Quantum bond vibrations in a C₂₇H₁₅⁻ skeleton with seven six-membered rings

In a Su–Schrieffer–Heeger model without Coulomb terms, 28 π electrons in all, each of spin ½, move on 27 carbon atoms, bonded along 1–2–3–4–5–6–7–8–9–10–11–12–13–14–15–16–17–18–19–20–11, 1–27–26–25–3, 5–14, 8–13, 12–17, 15–25, 18–24–23–22–21–19. The one-electron matrix h has −t on each of the 33 bonds, and each t is the coordinate of its own untruncated oscillator, with the potential (t − 1)²/κ and the quantum ω. In units of an unstrained bond's hopping, κ = 0.4 and ω = 0.1. Enclose the ground energy E, counted from the free oscillators' zero-point energy.

Bounds are rounded outwards (lower ones down, upper ones up), and both terms of a bond's energy are rounded so as to lower it. The tables' gaps come from the printed numbers.

At t = 1, det(x + h) = x(x − 1)(x + 1)(x¹² − 13x¹⁰ + 61x⁸ − 131x⁶ + 134x⁴ − 60x² + 9)(x¹² − 19x¹⁰ + 137x⁸ − 477x⁶ + 838x⁴ − 694x² + 207). The occupied Hückel levels are −2.639, −2.343, −2.145, −1.819, −1.778, −1.496, −1.353, −1.202, −1.169, −1.000, −0.817, −0.792, −0.546, 0, which before rounding give −38.200. A Lewis structure that doubles 1–27, 3–4, 5–14, 6–7, 8–13, 9–10, 11–20, 12–17, 15–16, 18–24, 19–21, 22–23, 25–26, at t = 1.4, gives E ≤ −13·2.4 = −31.2.

At any geometry the electrons' energy is at least −tr|X| + μ, with X = h − μ, and tr|X| ≤ tr(A + XA⁻¹X)/2 for every matrix A > 0. That is quadratic in the t's, so H lies above a set of softened harmonic oscillators. For μ = 0 and a diagonal A, each atom adds −A/2. A bond gains −ct², with c the mean of 1/A on its two atoms, and its ground energy is −c/(1 − κc) + (ω/2)(√(1 − κc) − 1).
A = 2, as in McClelland's bound, gives E ≥ −27·1 − 33(0.625 + 0.0053) = −47.7999. Better, take A = 1.8 on the 15 atoms with two bonds and 2.2 on the twelve atoms with three bonds:
eight bonds of type 2–2: c = 5/9, 1 − κc = 7/9, energy −0.7143 − 0.006
14 bonds of type 2–3: c = 50/99, 1 − κc = 79/99, energy −0.633 − 0.0054
eleven bonds of type 3–3: c = 5/11, 1 − κc = 9/11, energy −0.5556 − 0.0048
So E ≥ −(15·1.8 + 12·2.2)/2 − 8·0.7203 − 14·0.6384 − 11·0.5604 = −47.5644.

From above, relaxing the bonds to t = 1 + κp, with p the bond order, moves the levels to −3.21, −2.87, −2.64, −2.26, −2.21, −1.84, −1.67, −1.50, −1.45, −1.23, −1.04, −1.00, −0.71, 0, at an elastic cost of 4.514. From the unrounded levels, that determinant gives E ≤ −42.708, and mixing in states with one phonon and one electron–hole pair gives E ≤ −42.779 (60 ms). The unrounded levels' HOMO–LUMO gap goes from 0.546 to 0.706. The tables give upper minus lower bound relative to the upper bound's gain over Hückel, here 4.579. The choice A = |X|, with μ at the Fermi level, makes the inequality exact at one geometry. At the relaxed one its diagonal is 1.68, 1.61, 1.98, 1.51, 1.97, 1.61, 1.63, 1.94, 1.63, 1.61, 1.97, 1.91, 1.93, 1.91, 1.94, 1.56, 1.94, 1.92, 1.98, 1.51, 1.61, 1.68, 1.67, 1.64, 1.92, 1.64, 1.67. The first two rows are worked above, and each later bound is a separate certificate with a full matrix A.
A | E ≥ | gap
a number | −47.7999 | 110%
by number of bonds | −47.5644 | 105%
|X| with every t ≈ 1.23 | −43.041 | 5.7%
|X| at the relaxed geometry | −43.000 | 4.8%
optimized (0.5 s) | −42.992 | 4.7%

At the relaxed geometry the comparison potential touches the true one and is convex, so for classical nuclei that geometry is the global minimum (to 10⁻⁶ in energy). The optimized A leaves frequencies of 0.74 to 0.90 times ω. Against the determinant it loses 0.284, 1.9% of that in the potential's minimum and 98.1% in zero-point energy, while the phonon admixture gains 0.071. Uncertified:
bonds | Hückel p | relaxed t | mean t in the lower bound
1–2, 21–22 | 0.71 | 1.29 | 1.29
1–27, 22–23 | 0.62 | 1.24 | 1.24
2–3, 19–21 | 0.55 | 1.22 | 1.22
3–4, 19–20 | 0.56 | 1.22 | 1.22
3–25, 18–19 | 0.52 | 1.21 | 1.21
4–5, 11–20 | 0.61 | 1.25 | 1.25
5–6, 10–11 | 0.51 | 1.20 | 1.20
5–14, 11–12 | 0.50 | 1.20 | 1.20
6–7, 9–10 | 0.75 | 1.30 | 1.30
7–8, 8–9, 12–13, 13–14 | 0.54 | 1.21 | 1.21
8–13 | 0.51 | 1.21 | 1.21
12–17, 14–15 | 0.53 | 1.21 | 1.21
15–16, 16–17 | 0.61 | 1.24 | 1.24
15–25, 17–18 | 0.46 | 1.18 | 1.18
18–24, 25–26 | 0.60 | 1.24 | 1.24
23–24, 26–27 | 0.69 | 1.28 | 1.28

one change | range of relaxed t | E ≥, relaxed A | E ≥, optimized A | E ≤ | gap
ω = 0.03 | as above | −42.796 | −42.795 | −42.730 | 1.4%
ω = 0.3 | as above | −43.582 | −43.531 | −42.899 | 13%
ω = 0.5 | as above | −44.164 | −44.044 | −42.998 | 22%
ω = 1 | as above | −45.618 | −45.250 | −43.192 | 41%
κ = 0.1 | 1.05 to 1.07 | −39.406 | −39.405 | −39.347 | 5.1%
κ = 0.2 | 1.09 to 1.15 | −40.607 | −40.604 | −40.492 | 4.9%
κ = 0.3 | 1.13 to 1.23 | −41.805 | −41.800 | −41.636 | 4.8%
κ = 1.2 | 1.51 to 1.95 | −52.532 | −52.470 | −51.915 | 4.0%
κ = 1.5 | 1.63 to 2.20 | unstable | −56.021 | −55.343 | 4.0%